Four particles on a line with contact forces, of masses 6, 6, 3 and 2

In the 1D continuum (ħ = 1), four particles with masses 6, 6, 3 and 2 have
H = p₁²/12 + p₂²/12 + p₃²/6 + p₄²/4 − δ(x₁₂) − 2δ(x₁₃) − 2δ(x₁₄) − 2δ(x₂₃) − 2δ(x₂₄) − 6δ(x₃₄).
E is the bottom of the spectrum at zero total momentum, with no exchange symmetry imposed. Here xᵢⱼ = xᵢ − xⱼ.

Final and intermediate bounds are rounded outwards (lower ones down, upper ones up). Percentage gaps come from the printed bounds.

1. Pairs. If the momentum k is conjugate to a separation x, the lowest level of ak² − gδ(x) is −g²/(4a). A sum of such terms is at least the sum of their minima, and repulsions can be dropped. If each particle splits its kinetic energy equally among its pairs, they get a = 1/18, 1/12, 1/9, 1/12, 1/9, 5/36, and E ≥ −(1/(1/18) + 2·4/(1/12) + 2·4/(1/9) + 36/(5/36))/4 = −111.3.

2. Local energy. The kinks of ψ = exp(−0.2(15|x₁₂| + 20|x₁₃| + 15|x₁₄| + 20|x₂₃| + 15|x₂₄| + 36|x₃₄|)) cancel every δ. With the particles in a given order, ψ decays along each gap at a rate that sums the coefficients across it. Let Q = Σ (change of rate at a particle)²/(its mass). With rates in units of 0.2, Hψ/ψ = −0.02Q. Up to symmetry the orders are
1234: rates 50, 70, 66; Q = 50²/6 + 20²/6 + 4²/3 + 66²/2 = 8000/3
1243: rates 50, 70, 76; Q = 50²/6 + 20²/6 + 6²/2 + 76²/3 = 7280/3
1324: rates 50, 86, 66; Q = 50²/6 + 36²/3 + 20²/6 + 66²/2 = 9280/3
1342: rates 50, 86, 50; Q = 50²/6 + 36²/3 + 36²/2 + 50²/6 = 5740/3
1423: rates 50, 86, 76; Q = 50²/6 + 36²/2 + 10²/6 + 76²/3 = 9020/3
3124: rates 76, 86, 66; Q = 76²/3 + 10²/6 + 20²/6 + 66²/2 = 12560/3
By Barta's inequality the worst order, 3124, gives E ≥ −0.02·(12560/3) = −1256/15 ≥ −83.74.

3. The same ψ as a trial state. An order's weight is its relative multiplicity (1 unless marked) over the product of its rates:
Σ weights = 1/231000 + 1/266000 + 1/283800 + 1/215000 + 1/326800 + 1/431376 ≤ 0.000021642,
Σ weights·Q = (8000/3)/231000 + (7280/3)/266000 + (9280/3)/283800 + (5740/3)/215000 + (9020/3)/326800 + (12560/3)/431376 ≥ 0.059371,
so E ≤ −0.02·0.059371/0.000021642 ≤ −54.86.

Result: −83.74 ≤ E ≤ −54.86. Relative to the trial state's total binding, 54.86, the gaps are 103% (equal shares) and 52.6% (local energy). Orders equivalent to 3124 hold 10.7% of ψ², and those equivalent to 1342, with the largest weight, hold 21.5%.

The same argument bounds each pair of fragments. Their largest Q add up to one of these values, each shown for one split:
234 and 1: 56²/3 + 5²/6 + 51²/2 = 2350
124 and 3: 30²/6 + 30²/2 = 600
123 and 4: 35²/6 + 5²/6 + 40²/3 = 2225/3
34 and 12: 36²/3 + 36²/2 + 15²/6 + 15²/6 = 1155
24 and 13: 15²/6 + 15²/2 + 20²/6 + 20²/3 = 350
So the break-up threshold is at least −0.02·2350 = −47, and the cluster is bound by at least 7.86.

Second case. Four particles with masses 6, 6, 2 and 3 have
H = p₁²/12 + p₂²/12 + p₃²/4 + p₄²/6 + δ(x₁₂) − 6δ(x₁₃) − δ(x₁₄) − 6δ(x₂₃) − δ(x₂₄) − 6δ(x₃₄).

1. Pairs. If each particle splits its kinetic energy equally among its attractive pairs, they get a = 1/8, 7/72, 1/8, 7/72, 5/36, and E ≥ −(2·36/(1/8) + 2/(7/72) + 36/(5/36))/4 = −7488/35 ≥ −213.95.

2. Local energy. The kinks of ψ = exp(−0.2(−15|x₁₂| + 45|x₁₃| + 10|x₁₄| + 45|x₂₃| + 10|x₂₄| + 36|x₃₄|)) cancel every δ. With rates in units of 0.2, Hψ/ψ = −0.02Q. Up to symmetry the orders are
1234: rates 40, 110, 56; Q = 40²/6 + 70²/6 + 54²/2 + 56²/3 = 10760/3
1243: rates 40, 110, 126; Q = 40²/6 + 70²/6 + 16²/3 + 126²/2 = 27320/3
1324: rates 40, 76, 56; Q = 40²/6 + 36²/2 + 20²/6 + 56²/3 = 6080/3
1342: rates 40, 76, 40; Q = 40²/6 + 36²/2 + 36²/3 + 40²/6 = 4840/3
1423: rates 40, 76, 126; Q = 40²/6 + 36²/3 + 50²/6 + 126²/2 = 27160/3
3124: rates 126, 76, 56; Q = 126²/2 + 50²/6 + 20²/6 + 56²/3 = 28400/3
By Barta's inequality the worst order, 3124, gives E ≥ −0.02·(28400/3) = −568/3 ≥ −189.34.

3. The same ψ as a trial state.
Σ weights = 1/246400 + 1/554400 + 1/170240 + 1/121600 + 1/383040 + 1/536256 ≤ 0.000024436,
Σ weights·Q = (10760/3)/246400 + (27320/3)/554400 + (6080/3)/170240 + (4840/3)/121600 + (27160/3)/383040 + (28400/3)/536256 ≥ 0.097443,
so E ≤ −0.02·0.097443/0.000024436 ≤ −79.75.

Result: −189.34 ≤ E ≤ −79.75. Relative to the trial state's total binding, 79.75, the gaps are 168% (equal shares) and 137% (local energy). Orders equivalent to 3124 hold 7.6% of ψ², and those equivalent to 1342, with the largest weight, hold 33.7%.

The same argument bounds each pair of fragments. Their largest Q (0 for one without attraction) add up to one of these values, each shown for one split:
234 and 1: 81²/2 + 35²/6 + 46²/3 = 4190
124 and 3: 5²/6 + 25²/6 + 20²/3 = 725/3
123 and 4: 30²/6 + 60²/6 + 90²/2 = 4800
34 and 12: 36²/2 + 36²/3 = 1080
24 and 13: 10²/6 + 10²/3 + 45²/6 + 45²/2 = 1400
So the break-up threshold is at least −0.02·4800 = −96, which is too low for −79.75 to prove binding.